Energy bounds for the spin-½ Heisenberg chain with bonds from the substitution A → AAAB, B → AA

An infinite chain has spins Sₙ of length ½ (ħ = 1). A bond of type A adds Sₙ·Sₙ₊₁ to H, and one of type B adds 0.5 Sₙ·Sₙ₊₁. The letters are those of the infinite word that A → AAAB, B → AA generates. Bound the ground-state energy per site, e.

Bounds are rounded outwards (lower ones down, upper ones up). Gaps come from the printed bounds.

The word begins AAABAAABAAABAAAAABAAABAA. The letter counts transform by [[3, 2], [1, 0]], with leading eigenvalue (3 + √17)/2, so A and B have frequencies (−1 + √17)/4 and (5 − √17)/4. Counting longer words in the substituted ones gives theirs likewise. Share each term equally among the windows of three spins that hold it. H is the sum of the windows' operators, so e is at least the mean of their lowest levels.

bonds | frequency | operator | lowest level
AA | (−3 + √17)/2 | 0.5 S₁·S₂ + 0.5 S₂·S₃ | −0.5
AB | (5 − √17)/4 | 0.5 S₁·S₂ + 0.25 S₂·S₃ | −(3 + 2√3)/16 ≈ −0.4040
BA | (5 − √17)/4 | 0.25 S₁·S₂ + 0.5 S₂·S₃ | −(3 + 2√3)/16 ≈ −0.4040

So e ≥ −0.4580.

On four spins equal shares give −0.4840. Shares may depend on the word, if they still add up along the chain. These optimized and rounded ones do better:

bonds | frequency | operator | lowest level
AAA | (−11 + 3√17)/4 | 0.3 S₁·S₂ + 0.4 S₂·S₃ + 0.3 S₃·S₄ | −(5 + 2√7)/20 ≈ −0.5146
AAB | (5 − √17)/4 | 0.3 S₁·S₂ + 0.5 S₂·S₃ + 0.1 S₃·S₄ | −(9 + 2√21)/40 ≈ −0.4541
ABA | (5 − √17)/4 | 0.2 S₁·S₂ + 0.3 S₂·S₃ + 0.2 S₃·S₄ | −(7 + 2√13)/40 ≈ −0.3553
BAA | (5 − √17)/4 | 0.1 S₁·S₂ + 0.5 S₂·S₃ + 0.3 S₃·S₄ | −(9 + 2√21)/40 ≈ −0.4541

So e ≥ −0.4532.

On five spins equal shares give −0.4410. These optimized and rounded ones do better:

bonds | frequency | operator | lowest level
AAAA | −4 + √17 | 0.25 S₁·S₂ + 0.25 S₂·S₃ + 0.25 S₃·S₄ + 0.25 S₄·S₅ | −0.4820
AAAB | (5 − √17)/4 | 0.25 S₁·S₂ + 0.5 S₂·S₃ + 0.75 S₃·S₄ + 0.25 S₄·S₅ | −0.8388
AABA | (5 − √17)/4 | 0 | 0
ABAA | (5 − √17)/4 | 0 | 0
BAAA | (5 − √17)/4 | 0.25 S₁·S₂ + 0.75 S₂·S₃ + 0.5 S₃·S₄ + 0.25 S₄·S₅ | −0.8388

So e ≥ −0.4272.

From above, cut the chain into blocks in symmetrized ground states, so that cut bonds average to zero. For example, open blocks have ground energies −0.750 for A, −0.375 for B, −1.616 for AAA, −1.286 for AAB and −1.526 for ABA. Optimized cuts give e ≤ −0.37499 for blocks of up to 2 spins, −0.400 for 4, −0.408 for 6, −0.4108 for 8, −0.4118 for 10, −0.4121 for 12 and −0.4130 for 14. With up to six, the main blocks are AAA (63% of the spins) and AAAAA (37%). After 5 substitutions A and B become blocks of 634 and 356 spins that tile the chain with the frequencies of A and B. On them, matrix-product states of bond dimension 16 have energies of at most −263.39 and −147.79, so the mean energy over the mean length gives e ≤ −0.4154.

In the optimized lower bounds below, each window may pass to the next any operator on their common spins, which can beat the shares printed above. A gap is the distance to −0.4154, as a fraction of |e| ≈ 0.4154.

spins | words | equal shares | gap | optimized | gap | time
3 | 3 | −0.4580 | 10% | −0.4580 | 10% | 0.1 s
4 | 4 | −0.4840 | 17% | −0.452 | 8.8% | 0.2 s
5 | 5 | −0.4410 | 6.2% | −0.426 | 2.6% | 0.3 s
6 | 7 | −0.451 | 8.6% | −0.4250 | 2.3% | 0.7 s
7 | 8 | −0.434 | 4.5% | −0.4191 | 0.89% | 1 s
8 | 9 | −0.438 | 5.4% | −0.4190 | 0.87% | 4 s

Hence −0.4190 ≤ e ≤ −0.4154. The lower bound comes from the optimized windows of eight spins in this table, by a separate certificate that is not printed.